Ten s and d bosons between the U(5), O(6) and SU(3) limits: the lowest L = 8 level

In the interacting boson model of a nucleus, ten bosons occupy one s and five d states. With n_d the number of d bosons, d̃_m = (−1)^m d_(−m) and T_k = [d† × d̃] coupled to rank k,
H = 20 n_d − Q·Q − 2 T₃·T₃, Q = d†s + s†d̃ − 0.4 (√7/2) T₂,
in units of the quadrupole strength. Bound E, the lowest energy with angular momentum L = 8.

After allowing for any numerical error, bounds are rounded outwards (lower ones down, upper ones up), and gaps come from the printed numbers. In the pair matrices, diagonal elements are rounded down, and the others away from zero.

Q = 0.6 Q′ + 0.4 Q″ mixes generators of O(6) and SU(3), so Q·Q = 0.6 Q′·Q′ + 0.4 Q″·Q″ − 0.42 T₂·T₂. In the labels σ of O(6) and τ of O(5), Q′·Q′ = σ(σ + 4) − τ(τ + 3), while Q″·Q″ = C/2 − 3L(L + 1)/8 with the SU(3) Casimir C = λ² + μ² + λμ + 3λ + 3μ, and T₂·T₂ = [4n_d(n_d + 5) − 4τ(τ + 3) + L(L + 1)]/14. Also T₃·T₃ = τ(τ + 3)/2 − L(L + 1)/10. So at L = 8, H = f − 0.6 σ(σ + 4) − 0.2 C, with f = 20.6 n_d + 0.12 n_d² − 0.52 τ(τ + 3) + 27.36, and E is at least the sum of the parts' minima. This L allows τ = 4, 5, 6, 7, 8, … with n_d = τ, τ + 2, …, and f is least at n_d = 4, τ = 4. With σ ≤ 10 and C ≤ 20·23 (at λ = 20, μ = 0), E ≥ 97.12 − 84 − 92 ≥ −78.88. The first two parts both conserve τ, and together are tridiagonal in n_d, since σ(σ + 4) = 10·14 − P†P with P = d̃·d̃ − s². At τ = 4 the diagonal is (31.12, 79.52, 138.48, 208) and the off-diagonal −0.6·(√780, √720, √204), with no eigenvalue below 25.67. Next, τ = 5 has none below 36.72, τ = 6 none below 47.99 and τ = 7 none below 59.38, nor do the remaining τ. So E ≥ 25.67 − 92 ≥ −66.33.

H is also a sum over 45 pairs, once one-body terms are shared among 9 partners. On the pair states (s², d²) of spin 0, (sd, d²) of spin 2 and d² of spin 4, the pair Hamiltonian, rounded so that its lowest eigenvalues can only fall, is [−1.1112, −4.4722; −4.4722, 8.5777], [−0.7867, 1.4967; 1.4967, 0.4577] and 2.9777, with lowest eigenvalues ≥ −2.8599, −1.7854 and 2.9777. So E ≥ 45·(−2.8599) ≥ −128.70. Fixing ⟨L·L⟩ = 72 gives −62.59. That optimum is no state, since its unrounded moments give ⟨|d†s − s†d̃|²⟩ ≈ −38 and ⟨T₃·T₃⟩ ≈ −0.38.

Squares of one-body operators can't be negative, so they can be subtracted from H first, as can any multiple of L·L − 72, which vanishes in this sector. The best choice, rounded, is O₁†·O₁ + 0.532 (L·L − 72), with O₁ = −0.31 d†s + 0.56 s†d̃ + 0.08 (√7/2) T₂. The pair matrices become [−0.3667, −3.6958; −3.6958, 15.009], [−0.7894, 1.4593; 1.4593, 3.7242] and −1.215, with lowest eigenvalues ≥ −1.209, −1.2202 and −1.215. So E ≥ 45·(−1.2202) ≥ −54.91. Unrounded, the bound is −54.58. Reoptimized, it falls to −62.49 without the squares of rank 2, while any other one kind can be left out to these digits.

The lowest L = 8 states of the three symmetry limits, and diagonalization (86 states), give upper bounds. The relaxations' moments are uncertified.
source | bound on E | ⟨n_d⟩ | ⟨n_d²⟩ | ⟨Q·Q⟩ | ⟨T₃·T₃⟩
U(5) vibrator | ≤ −17.67 | 4.00 | 16.00 | 84.08 | 6.80
O(6) γ-soft rotor | ≤ −22.10 | 5.36 | 30.45 | 115.78 | 6.80
SU(3) rotor | ≤ −14.73 | 6.95 | 50.08 | 129.49 | 12.10
diagonalization | ≤ −45.47 | 5.01 | 26.26 | 126.38 | 9.68
with squares (40 ms) | ≥ −54.58 | 3.60 | 25.57 | 116.97 | 4.82
pairs and L·L (20 ms) | ≥ −62.59 | 2.80 | 27.96 | 119.26 | −0.38
So −54.58 ≤ E ≤ −45.47, with the lower bound from the unrounded squares, which aren't printed. Relative to the quadrupole energy 126.38, the gaps are 26% for the separate Casimirs, 17% for the tridiagonal bound, 14% for pairs with ⟨L·L⟩ fixed and 7.2% with squares. Those last two fix only the mean of L·L, and mixing 6/35 of the true L = 20 level into the L = 0 one meets that at the energy (6/35)·134.00 + (29/35)·(−91.01) ≈ −52.44, which no positivity condition could exclude.

Two lower bounds and the upper bound, for even L up to 8:
L | tridiagonal | with squares | E ≤
0 | −132.77 | −92.67 | −91.01
2 | −121.96 | −89.53 | −86.23
4 | −107.08 | −82.16 | −76.73
6 | −88.46 | −70.52 | −63.04
8 | −66.33 | −54.58 | −45.47
E(2) − E(0) lies between 1.48 and 6.44, and the ratio [E(4) − E(0)]/[E(2) − E(0)] between 1.63 and 9.65.